Ground-state bootstrap of a circuit of four Josephson junctions on three islands

Superconducting islands 1, 2 and 3 and the ground, 0, are joined by the junctions 1–3, 2–0, 2–3 (flux phase π/2) and 3–0. A junction of the default area, 1, has capacitance C and Josephson energy 0.5, in units of e²/2C. A further capacitance C joins 1–2. H = 4nᵀc⁻¹n + V, where c is the capacitance matrix in units of C, nⱼ = −i ∂/∂φⱼ counts Cooper pairs, with no cut-off, and
  V = −0.5 cos φ₂ − 0.5 cos φ₃ − 0.5 cos(φ₁ − φ₃) + 0.5 sin(φ₂ − φ₃).
Bound the ground energy E₀ on both sides.

Bounds, including derived ones, are rounded outwards (lower ones down, upper ones up). Gaps and growth factors come from the printed numbers.

Here c = [2, −1, −1; −1, 3, −1; −1, −1, 3], so the charging energy is 4n₁² + 4n₁n₂ + 4n₁n₃ + 2.5n₂² + 3n₂n₃ + 2.5n₃². For an angle θ, write i[H, θ] = 2κm with [θ, m] = i, and V′ = i[m, V]. The stationarity of m sin tθ is the recursion 2κt⟨m cos tθ m⟩ = ⟨V′ sin tθ⟩ − ½κt³⟨cos tθ⟩. For instance, at t = 1:
  θ = φ₁ − φ₃: κ = 2.5, m = 0.8n₁ + 0.2n₂ − 0.2n₃, V′ = 0.1 sin φ₂ − 0.1 sin φ₃ + 0.5 sin(φ₁ − φ₃) + 0.2 cos(φ₂ − φ₃)
    ⟨m cos θ m⟩ = 0.05 + 0.01⟨cos φ₁⟩ − 0.25⟨cos(φ₁ − φ₃)⟩ + 0.02⟨sin(φ₁ − φ₂)⟩ − 0.01⟨cos(φ₁ + φ₂ − φ₃)⟩ − 0.01⟨cos(φ₁ − 2φ₃)⟩ + 0.01⟨cos(φ₁ − φ₂ − φ₃)⟩ − 0.05⟨cos(2φ₁ − 2φ₃)⟩ + 0.02⟨sin(φ₁ + φ₂ − 2φ₃)⟩
  θ = φ₂: κ = 2.5, m = 0.8n₁ + n₂ + 0.6n₃, V′ = 0.5 sin φ₂ + 0.3 sin φ₃ + 0.1 sin(φ₁ − φ₃) + 0.2 cos(φ₂ − φ₃)
    ⟨m cos θ m⟩ = 0.05 − 0.25⟨cos φ₂⟩ + 0.02⟨sin φ₃⟩ − 0.05⟨cos 2φ₂⟩ − 0.03⟨cos(φ₂ + φ₃)⟩ + 0.03⟨cos(φ₂ − φ₃)⟩ − 0.01⟨cos(φ₁ + φ₂ − φ₃)⟩ + 0.01⟨cos(φ₁ − φ₂ − φ₃)⟩ + 0.02⟨sin(2φ₂ − φ₃)⟩

For a real periodic F, H is the local energy ε = (H exp F)/exp F plus a positive form in the operators ∂ⱼ − ∂ⱼF. Take
  F = 0.18 cos φ₂ + 0.18 cos φ₃ + 0.16 cos(φ₁ − φ₃) − 0.17 sin(φ₂ − φ₃)
  ∂₁F = −0.16 sin(φ₁ − φ₃)
  ∂₂F = −0.18 sin φ₂ − 0.17 cos(φ₂ − φ₃)
  ∂₃F = −0.18 sin φ₃ + 0.16 sin(φ₁ − φ₃) + 0.17 cos(φ₂ − φ₃)
  ε = −0.1419 − 0.0144 cos φ₁ − 0.05 cos φ₂ + 0.0306 sin φ₂ − 0.05 cos φ₃ − 0.0306 sin φ₃ − 0.1 cos(φ₁ − φ₃) − 0.0272 sin(φ₁ − φ₂) + 0.0405 cos 2φ₂ + 0.0486 cos(φ₂ + φ₃) − 0.0486 cos(φ₂ − φ₃) + 0.16 sin(φ₂ − φ₃) + 0.0405 cos 2φ₃ + 0.0144 cos(φ₁ + φ₂ − φ₃) + 0.0144 cos(φ₁ − 2φ₃) − 0.0144 cos(φ₁ − φ₂ − φ₃) − 0.0306 sin(2φ₂ − φ₃) − 0.0306 sin(φ₂ − 2φ₃) + 0.032 cos(2φ₁ − 2φ₃) − 0.0272 sin(φ₁ + φ₂ − 2φ₃) − 0.0289 cos(2φ₂ − 2φ₃)
A sum of squares proves ε ≥ −0.51, so E₀ ≥ −0.51.

At level L, an operator O combines products of up to L of V's exponentials, and of up to L − 1 with one nⱼ. Every state has ⟨O†O⟩ ≥ 0, and the ground state is stationary and has ⟨O†[H, O]⟩ ≥ 0 too. The least and greatest ⟨H⟩ that they allow bound E₀, by exactly checked semidefinite duals. The gap is from the lower bound to the best trial energy, relative to the energy gained from V, −E₀ ≈ 0.211.

L | operators | lower, from ⟨O†O⟩ alone | lower | upper | gap | seconds
1 | 12 | −0.377 | −0.246 | none | 0.17 | 0.1
2 | 62 | −0.2142 | −0.21125 | 1.424 | 7.6×10⁻⁴ | 48

Trial states give E₀ ≤ −0.103 (a product state) and E₀ ≤ −0.21109 (all |nⱼ| ≤ 9). The bootstrap's upper bound can't pass about 0.48, the ground energy with n shifted by (0.5, 0, 0), whose commutators are the same. With constraints left out at level 2:

restriction | lower | distance from the best trial energy grows by
only multiples of one term's angle | −0.2122 | ×6.9
no new operator uses φ₁ − φ₃ | −0.2172 | ×38
no new operator uses φ₃ | −0.2165 | ×34

The constraints bound other means too. The last two columns are uncertified.

mean of | certified at level 2, with ⟨H⟩ ≤ the trial energy | an optimum of ⟨O†O⟩ ≥ 0 at level 1 | product state
cos(φ₁ − φ₃) | [0.1938, 0.1999] | 0.34 | 0.0054
cos φ₂ | [0.1965, 0.2027] | 0.31 | 0.20
sin(φ₂ − φ₃) | [−0.2489, −0.2405] | −0.37 | −0.016
cos φ₃ | [0.1965, 0.2027] | 0.31 | 0.20

With a flux phase of 0 on junction 2–3 instead, level 2 and a trial state put E₀ in [−0.24186, −0.24162], lower by at least 0.0303. With a flux phase of π on junction 2–3 instead, level 2 and a trial state put E₀ in [−0.17926, −0.17917], higher by at least 0.0318.